Free energy of the five-state Potts ferromagnet on the hyperoctagon lattice

The infinite hyperoctagon lattice has sites A, B, C and D in each cell (x,y,z). The bonds are A–B, A–C(1,0,0), A–D(0,0,−1), B–C, B–D, C–D(0,1,0) and their translates, where a bare letter means cell 0. Each site has one of the colours a, b, c, d, e, and δᵢⱼ is 1 for equal colours and 0 otherwise. The Boltzmann weight has a factor 3^δᵢⱼ for each bond. Z sums these weights on a box of N sites with free boundaries. Bound p = lim (ln Z)/N, which is −βf per site.

Bounds are rounded outwards (lower ones down, upper ones up), and the gaps between them come from the printed numbers.

The best product state found is uniform. By Gibbs–Bogoliubov, p is at least any state's entropy plus its mean log weight, here ln 5 + (3/10) ln 3, so p ≥ 1.9390.

Order the sites by z, then y, then x, then letter, and write the weight as a product of one factor W per site, which depends on that site and on a few earlier ones, its shield. Summing over the last site turns its W into a number R(shield), and so on backwards, so each site multiplies Z by between min R and max R. Moving a positive factor from some sites in one W to their translates in another leaves p unchanged, and can make R more even. Each site is numbered 0, and its shield 1, 2, … is the first k of its list, but always includes those before the semicolon, with which it interacts.
A: D(0,0,−1); C(0,−1,0), A(−1,0,0), C(1,−1,0), D(1,0,−1), D(1,1,−1), D(0,1,−1), D(−1,0,0)
B: A; C(0,−1,0), A(−1,0,0), D(0,1,−1), D(−1,0,0), D(−1,1,−1), C(1,−1,0), D(−1,−1,0)
C: B, A(−1,0,0); D(0,1,−1), D(−1,1,−1), C(−1,0,0), D(0,2,−1), D(−1,0,0), D(1,1,−1)
D: B, C(0,−1,0); D(−1,0,0), D(−1,−1,0), C(1,−1,0), D(0,−1,0), C, A
Shield states are listed up to permuting the colours.

With nothing moved, only the sites that interact with site 0 matter.
A: W = 3^δ₀₁, and R = 3 + 4 = 7 always.
B: W = 3^δ₀₁, and R = 3 + 4 = 7 always.
C: W = 3^(δ₀₁ + δ₀₂), so R(aa) = 9 + 4 = 13, R(ab) = 2×3 + 3 = 9.
D: W = 3^(δ₀₁ + δ₀₂), so R(aa) = 9 + 4 = 13, R(ab) = 2×3 + 3 = 9.
Hence 7 × 7 × 9 × 9 ≤ e^(4p) ≤ 7 × 7 × 13 × 13, and 2.071 ≤ p ≤ 2.256.

At k = 2, move factors from 1,2 of B to 0,2 of A and 1,2 of D to 0,2 of B.
A: W = 3^δ₀₁ · (9/8)^δ₀₂, so R(aa) = 27/8 + 4 = 59/8, R(ab) = 3 + 9/8 + 3 = 57/8.
B: W = 3^δ₀₁ · (8/9)^δ₁₂ · (10/7)^δ₀₂, so R(aa) = 80/21 + 4×8/9 = 464/63, R(ab) = 3 + 10/7 + 3 = 52/7.
C: W = 3^(δ₀₁ + δ₀₂), so R(aa) = 9 + 4 = 13, R(ab) = 2×3 + 3 = 9.
D: W = 3^(δ₀₁ + δ₀₂) · (7/10)^δ₁₂, so R(aa) = 63/10 + 4×7/10 = 91/10, R(ab) = 2×3 + 3 = 9.
Hence 57/8 × 464/63 × 9 × 9 ≤ e^(4p) ≤ 59/8 × 52/7 × 13 × 91/10, and 2.088 ≤ p ≤ 2.195.

At k = 3, move factors from 1,2 of A to 3,0 of C; 1,2 of B to 0,2 of A; 1,3 of B to 0,3 of A; 1,2 of C to 0,3 of B and 1,2 of D to 0,2 of B.
A: W = 3^δ₀₁ · (27/28)^δ₁₂ · (9/8)^(δ₀₂ + δ₀₃), so R(aaa) = 3.66127 + 4×0.96429 ≈ 7.518, R(aab) = 3.2545 + 1.0848 + 3×0.9643 ≈ 7.232, R(aba) = 3.375 + 1.125 + 3 = 7.500, R(abb) = 3.000 + 1.266 + 3 = 7.266, R(abc) = 3.000 + 2×1.125 + 2 = 7.250.
B: W = 3^δ₀₁ · (8/9)^(δ₁₂ + δ₁₃) · (13/9)^(δ₀₂ + δ₀₃), so R(aaa) = 4.946 + 4×0.790 = 8.106, R(aab) = R(aba) = 3.85185 + 1.28395 + 3×0.88889 ≈ 7.802, R(abb) = 3.000 + 2.086 + 3 = 8.086, R(abc) = 3.0000 + 2×1.4444 + 2 ≈ 7.889.
C: W = 3^(δ₀₁ + δ₀₂) · (28/27)^δ₀₃ · (9/13)^δ₁₂, so R(aaa) = 84/13 + 4×9/13 = 120/13, R(aab) = 81/13 + 28/39 + 3×9/13 = 352/39, R(aba) = R(abb) = 28/9 + 3 + 3 = 82/9, R(abc) = 2×3 + 28/27 + 2 = 244/27.
D: W = 3^(δ₀₁ + δ₀₂) · (9/13)^δ₁₂, and R = 81/13 + 4×9/13 = 9 always.
Hence, rounding outwards, 7.232 × 7.802 × 352/39 × 9 ≤ e^(4p) ≤ 7.519 × 8.107 × 120/13 × 9, and 2.107 ≤ p ≤ 2.133.

At k = 4, move factors from 1,2 of A to 3,0 of C; 1,2 of B to 0,2 of A; 1,3 of B to 0,3 of A; 2,3 of B to 4,0 of A; 1,2 of C to 0,3 of B; 1,3 of C to 0,4 of B and 1,2 of D to 0,2 of B.
A: W = 3^δ₀₁ · (28/29)^(−δ₀₄ + δ₁₂) · (9/8)^(δ₀₂ + δ₀₃), so R(aaaa) = 3.7969 + 4×0.9655 ≈ 7.659, R(aaab) = 7.563, R(aaba) = 7.358, R(aabb) = 7.280, R(aabc) = 3.2586 + 1.0862 + 1 + 2×0.9655 ≈ 7.276, R(abaa) = 7.621, R(abab) = 7.540, R(abac) = 7.536, R(abba) = 7.373, R(abbb) = 7.311, R(abbc) = 7.301, R(abca) = 7.357, R(abcb) = R(abcc) = 7.290, R(abcd) = 7.286.
B: W = 3^δ₀₁ · (8/9)^(δ₁₂ + δ₁₃) · (28/29)^δ₂₃ · (13/9)^(δ₀₂ + δ₀₃) · (86/85)^δ₀₄, so R(aaaa) = 7.883, R(aaab) = 7.836, R(aaba) = R(abaa) = 7.848, R(aabb) = R(abab) = 7.818, R(aabc) = R(abac) = 3.852 + 1.284 + 0.899 + 2×0.889 = 7.813, R(abba) = 7.842, R(abbb) = 7.831, R(abbc) = 7.819, R(abca) = 3.0353 + 2×1.4444 + 2 ≈ 7.924, R(abcb) = R(abcc) = 7.906, R(abcd) = 7.901.
C: W = 3^(δ₀₁ + δ₀₂) · (29/28)^δ₀₃ · (9/13)^δ₁₂ · (85/86)^δ₁₃, so R(aaaa) = R(aaab) = 6.37826 + 4×0.68426 ≈ 9.115, R(aaba) = R(aabb) = R(aabc) = 6.2308 + 0.7170 + 3×0.6923 ≈ 9.025, R(abaa) = R(abab) = R(abac) = 3.0710 + 2.9651 + 3×0.9884 ≈ 9.001, R(abba) = R(abbb) = R(abbc) = 3.000 + 3.107 + 3 = 9.107, and otherwise R = 9.036.
D: W = 3^(δ₀₁ + δ₀₂) · (9/13)^δ₁₂, and R = 81/13 + 4×9/13 = 9 always.
Hence, rounding outwards, 7.275 × 7.812 × 9.001 × 9 ≤ e^(4p) ≤ 7.659 × 7.925 × 9.116 × 9, and 2.108 ≤ p ≤ 2.129.

Next, arbitrary moved factors are optimized for each side separately, the lower one by a local search. The upper bound is then the Markov entropy decomposition, which replaces the entropy per site by that of a site given its shield. Gaps are relative to Δ = p − 1.9390, the gain over uniformly random states, which is 0.175 at the midpoint of the best bounds.
k | shield states | p ≥ | p ≤ | gap/Δ | time
1 | 6 | 2.071 | 2.256 | 106% | 0.08 s
2 | 8 | 2.091 | 2.192 | 58% | 0.09 s
3 | 20 | 2.110 | 2.126 | 9.1% | 0.1 s
4 | 60 | 2.111 | 2.123 | 6.9% | 0.1 s
5 | 208 | 2.1131 | 2.1173 | 2.4% | 0.2 s
6 | 808 | 2.1135 | 2.1161 | 1.5% | 0.5 s
7 | 3,420 | 2.1138 | 2.1151 | 0.74% | 2 s
8 | 15,380 | 2.11390 | 2.11486 | 0.55% | 15 s

The Bethe approximation, 2.11415, is not excluded by the bounds. At k = 5, the upper bound is 2.256 with nothing moved, no better with one-site factors, 2.1185 with pairs and 2.1173 with triples, as with all factors.

The local distribution that attains the k = 8 upper bound has, uncertified, ⟨δᵢⱼ⟩ = 0.432, against 0.200 in the product state. With the weight 3^(δᵢⱼ) changed to w^(δᵢⱼ), the bounds on p are these.
w | product state ≥ | k = 5 ≥ | k = 5 ≤
3/2 | 1.731 | 1.7524011 | 1.7524102
2 | 1.817 | 1.88286 | 1.88309
5/2 | 1.884 | 2.0026 | 2.0040
3 | 1.939 | 2.1131 | 2.1173
4 | 2.153 | 2.309 | 2.331
5 | 2.449 | 2.481 | 2.542
8 | 3.127 | 3.129 | 3.142